Consistent marginals for the spin-1 Ising J₁–J₂ chain with rhombic anisotropy and a field along z

Each site n ∈ ℤ has a spin Sₙ of length 1 (ħ = 1), and

H = Σₙ [−SˣₙSˣₙ₊₁ − 0.25 SˣₙSˣₙ₊₂ − [(Sˣₙ)² − (Sʸₙ)²] − Sᶻₙ].

Bound the ground-state energy per site, e, by requiring a cluster's density matrix to look translation invariant.

Gaps and percentages come from the printed, rounded numbers, unless stated otherwise.

On S₁S₂S₃, sharing each term equally among its copies gives

K = −(1/2) (Sˣ₁Sˣ₂ + Sˣ₂Sˣ₃) − (1/4) Sˣ₁Sˣ₃ − (1/3) [(Sˣ₁)² − (Sʸ₁)² + (Sˣ₂)² − (Sʸ₂)² + (Sˣ₃)² − (Sʸ₃)² + Sᶻ₁ + Sᶻ₂ + Sᶻ₃],

whose translates add up to H. The sectors of K begin at −1.98066 for even parity of the number of steps down from all spins up and −1.928 for odd. So e ≥ −1.98066 (bounds are verified and rounded outwards). Averaged over translations, the true state has the same reduced density matrix (marginal) on S₁S₂ and S₂S₃, and minimizing ⟨K⟩ under that condition raises the bound to −1.97778. To see what matters, each row below requires one more operator to have the same mean on all its copies in the cluster. Each was picked for its gain and simplicity, from up to 13 tried at that step.

operator | copies' means in the previous optimal density matrix | e ≥ | part of the full gain so far | lost if only this row is dropped (from unrounded values)
(Sᶻₙ)² | 0.713, 0.681, 0.713 | −1.97827 | 83% | 41%
Sᶻₙ | 0.356, 0.325, 0.356 | −1.97784 | 98% | 9%
Sᶻₙ(Sᶻₙ₊₁)² | 0.278, 0.282 | −1.97780 | 99% | 1%

The multipliers of these conditions add terms that cancel between translates. Rounded, they give the certificate

K′ = −0.5 Sˣ₁Sˣ₂ − 0.5 Sˣ₂Sˣ₃ − 0.25 Sˣ₁Sˣ₃ − 0.34 [(Sˣ₁)² − (Sʸ₁)²] − 0.32 [(Sˣ₂)² − (Sʸ₂)²] − 0.34 [(Sˣ₃)² − (Sʸ₃)²] − 0.3 Sᶻ₁ − 0.38 Sᶻ₂ − 0.32 Sᶻ₃ + 0.06 (Sᶻ₁)² − 0.12 (Sᶻ₂)² + 0.06 (Sᶻ₃)² − 0.02 Sᶻ₁(Sᶻ₂)² + 0.02 Sᶻ₂(Sᶻ₃)².

The sectors of K′ begin at −1.977874 for even parity and −1.928 for odd. So e ≥ −1.97788. The last row's −1.97780 uses the multipliers before rounding, and the full −1.97778 uses all the conditions, in separate certificates.

On S₁…S₄, equal shares give −1.9715, and equal marginals on S₁S₂S₃ and S₂S₃S₄ give −1.9608.

operator | copies' means in the previous optimal density matrix | e ≥ | part of the full gain so far | lost if only this row is dropped (from unrounded values)
(Sᶻₙ)² | 0.719, 0.649, 0.649, 0.719 | −1.9633 | 77% | 16%
Sᶻₙ | 0.356, 0.300, 0.300, 0.356 | −1.9616 | 93% | 16%
(Sᶻₙ)²(Sᶻₙ₊₁)² | 0.490, 0.477, 0.490 | −1.9610 | 98% | 6%

Rounded, the multipliers of these conditions give

K″ = −0.34 Sˣ₁Sˣ₂ − 0.32 Sˣ₂Sˣ₃ − 0.34 Sˣ₃Sˣ₄ − 0.125 Sˣ₁Sˣ₃ − 0.125 Sˣ₂Sˣ₄ − 0.24 [(Sˣ₁)² − (Sʸ₁)²] − 0.26 [(Sˣ₂)² − (Sʸ₂)²] − 0.26 [(Sˣ₃)² − (Sʸ₃)²] − 0.24 [(Sˣ₄)² − (Sʸ₄)²] − 0.22 Sᶻ₁ − 0.28 Sᶻ₂ − 0.28 Sᶻ₃ − 0.22 Sᶻ₄ + 0.06 (Sᶻ₁)² − 0.06 (Sᶻ₂)² − 0.06 (Sᶻ₃)² + 0.06 (Sᶻ₄)² + 0.04 (Sᶻ₁)²(Sᶻ₂)² − 0.08 (Sᶻ₂)²(Sᶻ₃)² + 0.04 (Sᶻ₃)²(Sᶻ₄)².

The sectors of K″ begin at −1.9610 for even parity and −1.946 for odd. So e ≥ −1.9610. The full −1.9608 uses all the conditions, in a separate certificate.

Matrix-product states of bond dimension χ give e ≤ −1.9521 (χ = 2 to 32). The best product state found has −1.95019, so the correlation energy is about 0.00191. The table's three lower bounds impose no condition, equal means for the terms of H, and equal marginals. The gap from the third to −1.9521 is given relative to the correlation energy.

cluster | states | no condition | terms of H | marginals | gap | time
S₁S₂S₃ | 27 | −1.98066 | −1.9778 | −1.97778 | 13× | 0.4 s
S₁…S₄ | 81 | −1.9715 | −1.9609 | −1.9608 | 455% | 0.06 s
S₁…S₅ | 243 | −1.969 | −1.9555 | −1.9554 | 173% | 2 s

Hence −1.9554 ≤ e ≤ −1.9521. The lower bound comes from the marginals on S₁…S₅, by a separate certificate that is not printed. On S₁…S₅, operators outside H close 3% of the gap left at −1.9555.

uncertified mean | optimum on 3 spins | on 5 | trial state
SˣₙSˣₙ₊₁ | 0.820 | 0.850 | 0.860
SˣₙSˣₙ₊₂ | 0.820 | 0.845 | 0.856
(Sˣₙ)² − (Sʸₙ)² | 0.608 | 0.579 | 0.572
Sᶻₙ | 0.345 | 0.315 | 0.306
(Sᶻₙ)² | 0.699 | 0.660 | 0.649
Sᶻₙ(Sᶻₙ₊₁)² | 0.279 | 0.222 | 0.207

The optimum has entropy under 0.01 bits on S₁S₂S₃ but 0.89 on S₁S₂, a drop that no translation-invariant state can have. On S₁…S₅ the drop is 0.93 bits.

With coefficient g on O = Sᶻₙ, equal marginals within S₁…S₄ and freshly optimized trial states with χ ≤ 16 give:

g | e ≥ | e ≤ | product state | gap | ⟨O⟩ at the optimum | in the trial state
−0.25 | −1.81214 | −1.80972 | −1.80938 | 712% | 0.078 | 0.075
−0.5 | −1.84134 | −1.83806 | −1.83751 | 596% | 0.156 | 0.151
−1 | −1.9608 | −1.9521 | −1.95019 | 455% | 0.324 | 0.306
−1.5 | −2.1693 | −2.1456 | −2.1385 | 334% | 0.512 | 0.470
−2 | −2.472 | −2.428 | −2.403 | 176% | 0.690 | 0.682